Is there a gap in a qutrit chain with the moves 10 ↔ 22 and 12 ↔ 21?

Each site of an infinite chain has the states |0⟩, |1⟩, |2⟩, and H = Σhᵢ, where hᵢ acts on 2 consecutive sites as P₁ + P₂ + 2P₃, with orthogonal projectors on
P₁: |10⟩ − |22⟩
P₂: 3|12⟩ − |21⟩
P₃: |20⟩
Bound Δ, the infimum of the positive spectrum over all finite defects and domain walls between zero-energy states.

All bounds are rounded outwards (lower ones down, upper ones up). The percentage width comes from the printed bounds.

The moves conserve the count 2N(1) + N(2). Up to period 3, the repeating patterns on which no term acts are 0 and 1.

Upper bounds. H maps a finite defect in such patterns only to other shapes and positions of it, and any positive level among these is at least Δ (z is the Bloch phase per step, tried at ±1). A search of hundreds of defects for low levels gave these examples:
- …000 201 000… and …000 2022 000… form a closed class, which stays in place. On it 2H = [[5,−1], [−1,9]]. Here the lowest level is (7 − √5)/2 ≤ 2.382.
- …111 2 111… only hops, in steps of 1. On it 10H = 10 − 3z − 3z⁻¹. At z = 1 this is 2/5.
- …000 1 000… and …000 22 000… form a closed class, which stays in place. On it 2H = [[1,−1], [−1,5]]. Here the lowest level is (3 − √5)/2 ≤ 0.3820.
- …000 102 111… reaches more than 1000 shapes. Keeping 3, 10, 40, 200, 1000 of them, always adding the narrowest neighbour (widths up to 3, 4, 6, 10, 18), and minimizing ⟨H²⟩/⟨H⟩, which ignores zero modes, gives Δ ≤ 0.751, 0.213, 0.0230, 0.0192772, 0.0192766.

On 3 sites, h₁+h₂ splits the strings on which it acts into connected classes:
010 022 (and 1 more with this spectrum): [[1,−1], [−1,1]]/2, eigenvalues 0, 1
020 (and 3 more with this spectrum): 2
100 220: [[1,−1], [−1,5]]/2, characteristic polynomial x² − 3x + 1, eigenvalues (3 − √5)/2, (3 + √5)/2
101 110 122 212 221: [[5,0,0,0,−5], [0,5,−5,0,0], [0,−5,14,−3,0], [0,0,−3,10,−3], [−5,0,0,−3,6]]/10, characteristic polynomial x(400x⁴ − 1600x³ + 2164x² − 1128x + 173), eigenvalues 0, 0.259, 0.798, 1.20, 1.74
102 120 210 222: [[5,0,0,−5], [0,29,−3,0], [0,−3,6,−5], [−5,0,−5,10]]/10, characteristic polynomial 20x⁴ − 100x³ + 138x² − 50x + 1, eigenvalues 0.0212, 0.532, 1.51, 2.94
112 121 211: [[9,−3,0], [−3,10,−3], [0,−3,1]]/10, eigenvalues 0, 7/10, 13/10

Lower bounds. Let εₘ be the least nonzero level of m consecutive terms with open ends. Terms more than 1 apart commute, so their products are ≥ 0, and ‖h‖ ≤ 2. Squaring the block and adding its translates, as Knabe did, then gives Δ ≥ (mεₘ − 2)/(m − 1), which no length below makes positive. More flexibly, a semidefinite program makes Σᵢⱼhᵢhⱼ/(m − |i − j|) − γΣhᵢ/m + Y⊗1 − 1⊗Y ≥ 0 on the block, where Y acts on the excited states of m − 1 terms, within each class of strings that they connect. Over all translates Y cancels and only distant products are missing, so H² ≥ γH and Δ ≥ γ.
m | largest matrix | εₘ ≥ | in the class of | unknowns in Y | γ | seconds
2 | 5 | 0.0212 | 102 | 3 | fails (≈ −0.29) | 0.02
3 | 12 | 0.0194 | 1012 | 32 | fails (≈ −0.0012) | 0.05
4 | 30 | 0.0193 | 10112 | 227 | 0.019178 | 0.3
5 | 76 | 0.0192 | 101112 | 1508 | 0.0192757 | 2
6 | 196 | 0.0192 | 1011112 | – | not run | 0.4

What mattered at m = 5. Each version of that inequality is limited by a worst block state (uncertified), whose products at distance 0, 1, … add up to about the best γ, in units of its energy. With Y = 0 it has 62, 38, <1, ≈0, ≈0% of its energy on successive terms, whereas Y forces equal shares.
version | % of its energy in the leading parts of h | products by distance | γ
Y = 0 | P₂: 61, P₃: 33, P₁: 6 | 1.325, −1.628, 0.001, ≈0, ≈0 | none
no products beyond distance 1 | P₂: 54, P₃: 27, P₁: 19 | 1.275, −1.324 | none
full | P₂: 63, P₃: 29, P₁: 8 | 1.2880, −1.2699, 0.0012, ≈0, ≈0 | 0.0192757

So 0.0192757 ≤ Δ ≤ 0.0192766, a width of 0.0047% of the upper bound.